Weighted clusters for the spin-1/2 ring-exchange model on the ruby lattice, J = (0.6, 1), K = 0.3

Spins 1/2 sit on the infinite ruby lattice (3.4.6.4). Its 2D cell has six sites (A1 to A6), and A4(0,1) is A4 shifted by (0,1) cells. Each cell's twelve bonds form two symmetry classes:
class 1, J₁ = 0.6: A1–A3, A1–A6, A2–A4, A2–A5, A3–A6, A4–A5 (making triangles)
class 2, J₂ = 1: A1–A2, A1–A4(0,1), A2–A3(−1,0), A3–A5(0,1), A4–A6(−1,0), A5–A6 (making hexagons)
H = Σ J Sᵢ·Sⱼ + K Σ R counts each bond once, with K = 0.3 and ħ = 1. Each cell has a term R on the rings A1–A2–A5–A6, A1–A3–A5(0,1)–A4(0,1) and A2–A3(−1,0)–A6(−1,0)–A4. It is the cyclic permutation of the four spins plus its inverse. Bound the ground-state energy per site, e.

Bounds are rounded outwards (lower ones down, upper ones up), and a tiny safety margin can shift even round values. Unless stated otherwise, gaps and percentages come from the printed numbers.

Let c₁, c₂ be the means of ⟨S·S⟩ over each class and r that of ⟨R⟩ over the rings. Then e = 0.6 c₁ + c₂ + 0.15 r. One bond has S·S = −3/4, 1/4 at total spin 0, 1, with levels −0.45, 0.15 in class 1; −0.75, 0.25 in class 2. R lies between −2 and 2. Term by term, e ≥ −0.45 − 0.75 − (1/2) × 0.6 = −1.5000.

Any state bounds e from above. These repeat a unit along the given cell vectors, perhaps with commuting or disjoint gates on top, so that interval arithmetic can evaluate them on the infinite lattice.
optimized unit | repeated by | e ≤
18 unentangled spins | (1,1) (1,−2) | −0.325 + 10⁻⁶
one 12-site cluster | (1,0) (1,−2) | −0.4686
two 12-site clusters joined by eight 3-site gates | (2,0) (0,2) | −0.4686

For Anderson's cluster bound, spread one cell's total couplings, 3.6 for c₁, 6 for c₂ and 0.9 for r, over the matching terms in a cluster, to make an operator W. Averaged over its symmetry copies, ⟨W⟩ = 6e in the ground state, so e ≥ λ/6 for its lowest eigenvalue λ. The weights can be tuned, and other terms added with weights that cancel over equivalent places, since neither changes that average. These are six of 43 clusters tried with tuned weights, each the best trade-off of bound and simplicity in its size range, except III, picked as a weaker contrast:
I, a square: A1, A2, A5, A6
II, A1 with its four neighbours and two further sites: A1, A3, A6, A2, A4(0,1), A5, A5(0,1)
III, a square with four of its six neighbours: A1, A2, A5, A6, A3(−1,0), A3(0,−1), A4(1,0), A4(0,1)
IV, A1 with its four neighbours and six further sites: A1, A3, A6, A2, A4(0,1), A5, A5(0,1), A2(1,0), A4(1,0), A3(0,−1), A6(0,1)
V, A1 with its four neighbours and eight further sites: A1, A3, A6, A2, A4(0,1), A5, A5(0,1), A4, A2(0,1), A2(1,0), A4(1,0), A3(0,−1), A6(0,1)
VI, a class-1 bond with its five neighbours and seven further sites: A1, A3, A6, A4(0,1), A5(0,1), A2(0,1), A2, A2(1,0), A5, A4(1,0), A6(0,1), A6(−1,1), A3(0,−1), A1(1,−1)

The table has certified lower bounds on e, with the number of free weights in brackets. The gap is from a row's best bound to the best trial state's energy, relative to 0.5061, that state's depth below the infinite-temperature energy 0.0375.
cluster | sites | bonds by class | equal weights | tuned weights | added pair terms | added four-site terms | gap | seconds
I | 4 | 2+2 | −0.7001 | none free | none free | none free | 46% | <0.1
II | 7 | 5+4 | −0.6558 | −0.6155 (3) | −0.6024 (5) | −0.5964 (11) | 25% | 0.1
III | 8 | 2+6 | −0.7511 | −0.6943 (1) | none free | none free | 45% | 0.3
IV | 11 | 6+8 | −0.6502 | −0.5818 (7) | −0.5788 (18) | −0.5723 (168) | 20% | 22
V | 13 | 10+8 | −0.6451 | −0.5794 (9) | −0.5742 (26) | not run | 21% | 3
VI | 14 | 8+10 | −0.6516 | −0.5784 (9) | −0.5722 (33) | not run | 20% | 7
On VI, tuned weights close 40% of the gap from −0.6516 and added pair terms 3.4%. The 7 sites of II beat the 8 of III by 0.0979.

Number the sites of VI from 1 to 14. Each row's terms share its weight evenly.
for | terms | equal weight | mean in a ground state of that W | tuned weight
c₁ | 1–2 | 0.45 | −0.112 | 0.98
c₁ | 1–3, 2–3 | 0.9 | −0.189 | 1.87
c₁ | 4–5 | 0.45 | −0.083 | 0.26
c₁ | 4–6, 5–6 | 0.9 | −0.215 | 0.29
c₁ | 7–9, 8–10 | 0.9 | −0.223 | 0.2
c₂ | 1–4, 2–5 | 1.2 | −0.204 | 1.93
c₂ | 1–7, 2–8 | 1.2 | −0.443 | 1.79
c₂ | 3–9, 3–10 | 1.2 | −0.126 | 1.8
c₂ | 4–12, 5–11 | 1.2 | −0.587 | 0.26
c₂ | 9–13, 10–14 | 1.2 | −0.571 | 0.22
r | 1–2–5–4 | 0.3 | −0.658 | 0.34
r | 1–7–9–3, 8–2–3–10 | 0.6 | −1.238 | 0.56
Equal weights let c₂ be −0.587 on 4–12 but −0.126 on the equivalent 3–9. Tuning gives these two terms the weights 0.13 and 0.90, and both means become −0.287 in a mixture of the tuned W's lowest states. For total Sᶻ = 0, 1, 2, 3, 4, W's lowest levels are −3.4703, −3.4702, −3.4702, −3.3799, −3.2504, and no other sector goes below the least of them. With these rounded weights, interval Cholesky factorization proves W ≥ −3.4703, so e ≥ −0.5784.

That optimum still tells apart operators that the lattice makes equivalent. Added terms equalize the sets (a), (b) and (c) in turn, each the best of up to four tried, using eleven of the 24 further free weights.
set | added terms | mean just before its turn | weight
(a) | S·S on 1–14, 2–13 | 0.036 | 0.1
(a) | S·S on 3–11, 3–12 | −0.028 | −0.05
(a) | S·S on 6–7, 6–8 | −0.207 | −0.05
(b) | S·S on 1–11, 2–12 | −0.095 | −0.37
(b) | S·S on 1–13, 2–14 | −0.085 | −0.24
(b) | S·S on 4–8, 5–7 | −0.057 | 0.13
(b) | S·S on 4–9, 5–10 | −0.050 | 0.29
(b) | S·S on 7–10, 8–9 | −0.054 | 0.19
(c) | S·S on 1–6, 2–6 | −0.052 | −0.34
(c) | S·S on 1–8, 2–7 | −0.015 | 0.05
(c) | S·S on 1–10, 2–9 | −0.016 | 0.08
(c) | S·S on 3–4, 3–5 | −0.010 | 0.17
(c) | S·S on 4–11, 5–12 | −0.011 | 0.02
(c) | S·S on 7–13, 8–14 | 0.027 | 0.02
The twelve earlier weights are now 0.83, 1.61, 0.48, 0.37, 0.31, 2.04, 1.5, 1.84, 0.37, 0.25, 0.32, 0.58. With this rounding, W ≥ −3.4472, so e ≥ −0.5746, a gain of 0.0038. With unrounded weights, the three steps bring 23.4%, 46.3% and 30.3% of the gain. The table's −0.5722 comes from a separate certificate, with all 33 free weights tuned to seven decimals.

The best lower bound is the table's entry for VI with added pair terms, whose certificate isn't printed. So −0.5722 ≤ e ≤ −0.4686, which is 0.1436 to 0.2472 below the unentangled state's −0.325. Diagonalizing 18 sites with periods (1,1) (1,−2) gives an uncertified −0.5274.
uncertified mean | optimum of cluster VI | best trial state | difference × coefficient in e
c₁ | −0.1813 | −0.0229 | 0.0950
c₂ | −0.2909 | −0.4013 | −0.1104
r | −1.1495 | −0.3572 | 0.1188
The last column adds up to 0.1034, which differs from cluster VI's gap of 0.1036 owing to rounding.

Retuning cluster V, without added terms, at other values of K gives these bounds, beside its uncertified means:
K | e ≥ | c₁ | c₂ | r
−0.3 | −0.6467 | −0.16 | −0.43 | 0.79
−0.1 | −0.5750 | −0.15 | −0.46 | 0.62
0.1 | −0.5315 | −0.12 | −0.47 | 0.16
0.5 | −0.7058 | −0.19 | −0.27 | −1.29
0.7 | −0.8358 | −0.19 | −0.26 | −1.31
1.1 | −1.0994 | −0.19 | −0.26 | −1.33
Used as a trial state at another K, the original ground state has energy e + (0.5 r)(K − 0.3), which can't be below that row's bound. Since e ≤ −0.4686, K = 1.1 gives r ≥ (−1.0994 + 0.4686)/0.4 ≥ −1.577 and K = −0.1 gives r ≤ (−0.5750 + 0.4686)/(−0.2) ≤ 0.532.